Twelve impenetrable particles of unequal masses

Point particles of masses 1, 2, 1, 1, 1, 1, 2, 2, 4, 4, 1 and 2 keep that order in a hard box of length 1. H = −Σ(1/mᵢ)∂ᵢ², and ψ vanishes at every contact, so this is a billiard in a 12-simplex. Bound its ground energy E, in units of π².

Bounds are rounded outwards (lower ones down, upper ones up). Percentages come from the printed bounds.

Equal masses m are free fermions with E = 650/m, and adding mass lowers E, so 325/2 ≤ E ≤ 650.

Let s₀, …, s₁₂ be the gaps. Their product φ is positive, and its local energy Hφ/φ, whose minimum is a lower bound (Barta), is 2/(s₀s₁) + 1/(s₁s₂) + 2/(s₂s₃) + 2/(s₃s₄) + 2/(s₄s₅) + 2/(s₅s₆) + 1/(s₆s₇) + 1/(s₇s₈) + 1/(2s₈s₉) + 1/(2s₉s₁₀) + 2/(s₁₀s₁₁) + 1/(s₁₁s₁₂). Apply AM–GM with the weights (8, 3, 6, 6, 6, 6, 4, 5, 3, 3, 6, 6)/62. The resulting monomial is least at s = (8, 11, 9, 12, 12, 12, 10, 9, 8, 6, 9, 12, 6)/124, so π²E ≥ 8×62³/(6⁴⁵·8²⁸·9²⁷·10¹⁵·11¹¹·12⁶⁰)^(1/62), or E ≥ 267.1.

Dropping the kinetic energy of every (k + 1)-th particle turns it into a wall that may stand anywhere. A block between walls costs e/length², and by Hölder the blocks together cost at least (Σ∛e)³. Unequal blocks are triangles and tetrahedra, certified by finite elements. Their e and all cube roots are rounded down.

k | frozen particles | blocks' masses and e | cost
1 | 1, 3, 5, 7, 9, 11 | (2) 1/2; (1) 1; (1) 1; (2) 1/2; (4) 1/4; (2) 1/2 | (0.793 + 1 + 1 + 0.793 + 0.629 + 0.793)³ ≥ 125.6
1 | 2, 4, 6, 8, 10, 12 | (1) 1; (1) 1; (1) 1; (2) 1/2; (4) 1/4; (1) 1 | (1 + 1 + 1 + 0.793 + 0.629 + 1)³ ≥ 159.3
2 | 1, 4, 7, 10 | (2, 1) 3.643; (1, 1) 5; (2, 4) 1.821; (1, 2) 3.643 | (1.538 + 1.709 + 1.221 + 1.538)³ ≥ 216.6
2 | 2, 5, 8, 11 | (1) 1; (1, 1) 5; (1, 2) 3.643; (4, 4) 5/4; (2) 1/2 | (1 + 1.709 + 1.538 + 1.077 + 0.793)³ ≥ 228.8
2 | 3, 6, 9, 12 | (1, 2) 3.643; (1, 1) 5; (2, 2) 5/2; (4, 1) 2.812 | (1.538 + 1.709 + 1.357 + 1.411)³ ≥ 217.6
3 | 1, 5, 9 | (2, 1, 1) 11.25; (1, 2, 2) 9.163; (4, 1, 2) 7.369 | (2.240 + 2.092 + 1.945)³ ≥ 247.3
3 | 2, 6, 10 | (1) 1; (1, 1, 1) 14; (2, 2, 4) 5.629; (1, 2) 3.643 | (1 + 2.410 + 1.778 + 1.538)³ ≥ 304.2
3 | 3, 7, 11 | (1, 2) 3.643; (1, 1, 1) 14; (2, 4, 4) 4.581; (2) 1/2 | (1.538 + 2.410 + 1.660 + 0.793)³ ≥ 262.2
3 | 4, 8, 12 | (1, 2, 1) 11.72; (1, 1, 2) 11.25; (4, 4, 1) 6.327 | (2.271 + 2.240 + 1.849)³ ≥ 257.2

Each particle moves in k of its k + 1 rows, so E ≥ 125.6 + 159.3 ≥ 284.9, E ≥ (216.6 + 228.8 + 217.6)/2 ≥ 331.5 and E ≥ (247.3 + 304.2 + 262.2 + 257.2)/3 ≥ 356.9. From above, try Πsᵃ, with a power a for each gap.

gap | adjacent Σ1/m | a | Σ(1/m)/(2a − 1) | mean s
s₀ | 1 | 5/4 | 2/3 | 3.5/50 = 0.070
s₁ | 1 + 1/2 = 3/2 | 3/2 | 3/4 | 4/50 = 0.080
s₂ | 1/2 + 1 = 3/2 | 3/2 | 3/4 | 4/50 = 0.080
s₃ | 1 + 1 = 2 | 7/4 | 4/5 | 4.5/50 = 0.090
s₄ | 1 + 1 = 2 | 7/4 | 4/5 | 4.5/50 = 0.090
s₅ | 1 + 1 = 2 | 7/4 | 4/5 | 4.5/50 = 0.090
s₆ | 1 + 1/2 = 3/2 | 3/2 | 3/4 | 4/50 = 0.080
s₇ | 1/2 + 1/2 = 1 | 5/4 | 2/3 | 3.5/50 = 0.070
s₈ | 1/2 + 1/4 = 3/4 | 5/4 | 1/2 | 3.5/50 = 0.070
s₉ | 1/4 + 1/4 = 1/2 | 1 | 1/2 | 3/50 = 0.060
s₁₀ | 1/4 + 1 = 5/4 | 3/2 | 5/8 | 4/50 = 0.080
s₁₁ | 1 + 1/2 = 3/2 | 3/2 | 3/4 | 4/50 = 0.080
s₁₂ | 1/2 | 1 | 1/2 | 3/50 = 0.060

With Σ(2a + 1) = 50 and the fourth column's sum, Dirichlet's integral gives π²E ≤ 49×48×(1063/120)/4. A polynomial factor improves on it:

degree | terms | E ≤ | excess over 356.9 | time
0 | 1 | 527.8 | 48% | 10 ms
1 | 13 | 526.2 | 47% | 10 ms
2 | 91 | 483.7 | 36% | 30 ms
3 | 455 | 473.3 | 33% | 1.1 s

So 356.9 ≤ E ≤ 473.3, where the lower bound is that of k = 3. The last trial state has the mean gaps (0.071, 0.081, 0.082, 0.091, 0.091, 0.091, 0.082, 0.071, 0.065, 0.058, 0.076, 0.081, 0.057), which as rounded add up to 0.997.